Testing a local energy checked on a grid for a well with exponential walls

(a) A particle on the line has H = −d²/dx² + V with V = (1/4)e^(−3x) + 9e^(2x) (ħ²/2m = 1). E₀ is its lowest energy. Put y = e^(−x) > 0, so that y′ = −y and V = y³/4 + 9/y². Let C be the least value of Hξ/ξ at y = 1, 2 and 3, where ξ > 0 has −ξ′/ξ = 3/y − y. Prove or refute the claim E₀ ≥ C.
(b) As in (a), with V = (1/2)e^(−3x) + 9e^(2x) (which becomes y³/2 + 9/y²).
(c) As in (a), with V = 2e^(−3x) + 9e^(2x) (which becomes 2y³ + 9/y²) and −ξ′/ξ = 3/y − 2y.

Bounds are rounded outwards (lower ones down, upper ones up). Gaps and percentages come from the rounded numbers as printed.

(a) The local energy is y³/4 + 9/y² + (y + 3/y) − (y² − 6 + 9/y²) = y³/4 − y² + y + 6 + 3/y, with the values
  y = 1: 1/4 − 1 + 1 + 6 + 3 = 37/4
  y = 2: 2 − 4 + 2 + 6 + 3/2 = 15/2
  y = 3: 27/4 − 9 + 3 + 6 + 1 = 31/4
so C = 15/2 = 7.5. But at y = 5/2 it is 125/32 − 25/4 + 5/2 + 6 + 6/5 = 1177/160, which is lower, so Barta's inequality with ξ does not give C.

For real W(x), integrating ‖ψ′ + Wψ‖² by parts gives H = A†A + U, with A = d/dx + W and U = V + W′ − W². As A†A ≥ 0, E₀ ≥ inf U, and a number lies under U if the difference can be written with no negative term. With W = ky + b + a/y, U = y³/4 − k²y² − (2bk + k)y − 2ak − b² + (a − 2ab)/y + (9 − a²)/y², and inf U is largest near a = 2.64, b = 0.931 and k = −1.31. For W = −11y/8 + 9/8 + 5/(2y),
  W′ = 11y/8 + 5/(2y) and W² = 121y²/64 − 99y/32 − 359/64 + 45/(8y) + 25/(4y²)
  U = y³/4 − 121y²/64 + 143y/32 + 359/64 − 25/(8y) + 11/(4y²)
  y²(U − 399/50) = y⁵/4 − 121y⁴/64 + 143y³/32 − 3793y²/1600 − 25y/8 + 11/4 = (y − 6/5)²[(y − 3)²(y/4 + 67/320) + 7y/400 + 73/2880] + 371y²/72000 + 4y/1875 ≥ 0
so E₀ ≥ 399/50 = 7.98. That exceeds C, so the claim is true here.

Upper bound. The mean energy of any trial state is at least E₀. Take ψ = φ = y^(13/3) e^(−7y/3), so that ψ′/φ = 7y/3 − 13/3. Averaging over the normalized φ², ⟨yⁿ⁺¹⟩/⟨yⁿ⟩ = (3n + 26)/14, so ⟨1/y²⟩ = 49/115, ⟨y⟩ = 13/7, ⟨y²⟩ = 377/98 and ⟨y³⟩ = 3016/343. Then
  kinetic = ⟨49y²/9 − 182y/9 + 169/9⟩ = 377/18 − 338/9 + 169/9 = 13/6
  potential = ⟨y³/4 + 9/y²⟩ = 754/343 + 441/115 = 237973/39445
and E₀ ≤ 13/6 + 237973/39445 < 8.200.

So 7.980 ≤ E₀ ≤ 8.200, a gap of 5.7% of the zero-point energy (3.89). Numerically (uncertified) E₀ ≈ 8.0925. On the same scale the lower bound misses it by 2.9%, and the upper by 2.8%. C = 7.5 lies below the numerical E₀ by 15% of that scale.

(b) The local energy is y³/2 + 9/y² + (y + 3/y) − (y² − 6 + 9/y²) = y³/2 − y² + y + 6 + 3/y, with the values
  y = 1: 1/2 − 1 + 1 + 6 + 3 = 19/2
  y = 2: 4 − 4 + 2 + 6 + 3/2 = 19/2
  y = 3: 27/2 − 9 + 3 + 6 + 1 = 29/2
so C = 19/2 = 9.5. But at y = 3/2 it is 27/16 − 9/4 + 3/2 + 6 + 2 = 143/16, which is lower, so Barta's inequality with ξ does not give C.

With W = ky + b + a/y, U = y³/2 − k²y² − (2bk + k)y − 2ak − b² + (a − 2ab)/y + (9 − a²)/y², and inf U is largest near a = 2.59, b = 1.10 and k = −1.72. For W = −13y/8 + 7/8 + 11/(4y),
  W′ = 13y/8 + 11/(4y) and W² = 169y²/64 − 91y/32 − 523/64 + 77/(16y) + 121/(16y²)
  U = y³/2 − 169y²/64 + 143y/32 + 523/64 − 33/(16y) + 23/(16y²)
  y²(U − 59/6) = y⁵/2 − 169y⁴/64 + 143y³/32 − 319y²/192 − 33y/16 + 23/16 = (y − 1)²[(y − 2)²(y/2 + 21/64) + y²/32 + 1/32] + (1/96)(y − 3)² ≥ 0
so E₀ ≥ 59/6 > 9.833. That exceeds C, so the claim is true here.

Upper bound. Take ψ = φ = y⁵ e^(−3y), so that ψ′/φ = 3y − 5. Averaging over the normalized φ², ⟨yⁿ⁺¹⟩/⟨yⁿ⟩ = (n + 10)/6, so ⟨1/y²⟩ = 1/2, ⟨y⟩ = 5/3, ⟨y²⟩ = 55/18 and ⟨y³⟩ = 55/9. Then
  kinetic = ⟨9y² − 30y + 25⟩ = 55/2 − 50 + 25 = 5/2
  potential = ⟨y³/2 + 9/y²⟩ = 55/18 + 9/2 = 68/9
and E₀ ≤ 5/2 + 68/9 = 181/18 < 10.056.

So 9.833 ≤ E₀ ≤ 10.056, a gap of 5.0% of the zero-point energy (4.42). Numerically (uncertified) E₀ ≈ 9.9682. On the same scale the lower bound misses it by 3.1%, and the upper by 2.0%. C = 9.5 lies below the numerical E₀ by 11% of that scale.

(c) The local energy is 2y³ + 9/y² + (2y + 3/y) − (4y² − 12 + 9/y²) = 2y³ − 4y² + 2y + 12 + 3/y, with the values
  y = 1: 2 − 4 + 2 + 12 + 3 = 15
  y = 2: 16 − 16 + 4 + 12 + 3/2 = 35/2
  y = 3: 54 − 36 + 6 + 12 + 1 = 37
so C = 15. But at y = 3/2 it is 27/4 − 9 + 3 + 12 + 2 = 59/4, which is lower, so Barta's inequality with ξ does not give C.

With W = ky + b + a/y, U = 2y³ − k²y² − (2bk + k)y − 2ak − b² + (a − 2ab)/y + (9 − a²)/y², and inf U is largest near a = 2.52, b = 1.51 and k = −2.96. For W = −3y + 19/12 + 5/(2y),
  W′ = 3y + 5/(2y) and W² = 9y² − 19y/2 − 1799/144 + 95/(12y) + 25/(4y²)
  U = 2y³ − 9y² + 25y/2 + 1799/144 − 65/(12y) + 11/(4y²)
  y²(U − 6593/432) = 2y⁵ − 9y⁴ + 25y³/2 − 299y²/108 − 65y/12 + 11/4 = (y − 5/6)²[2y(y − 5/3)² + (y − 35/18)² + 53/324] + 7/648 ≥ 0
so E₀ ≥ 6593/432 > 15.261. That exceeds C, so the claim is true here.

Upper bound. Take ψ = φ = y⁶ e^(−14y/3), so that ψ′/φ = 14y/3 − 6. Averaging over the normalized φ², ⟨yⁿ⁺¹⟩/⟨yⁿ⟩ = 3(n + 12)/28, so ⟨1/y²⟩ = 392/495, ⟨y⟩ = 9/7, ⟨y²⟩ = 351/196 and ⟨y³⟩ = 1053/392. Then
  kinetic = ⟨196y²/9 − 56y + 36⟩ = 39 − 72 + 36 = 3
  potential = ⟨2y³ + 9/y²⟩ = 1053/196 + 392/55 = 134747/10780
and E₀ ≤ 3 + 134747/10780 < 15.500.

So 15.261 ≤ E₀ ≤ 15.500, a gap of 4.2% of the zero-point energy (5.73). Numerically (uncertified) E₀ ≈ 15.3917. On the same scale the lower bound misses it by 2.3%, and the upper by 1.9%. C = 15 lies below the numerical E₀ by 6.8% of that scale.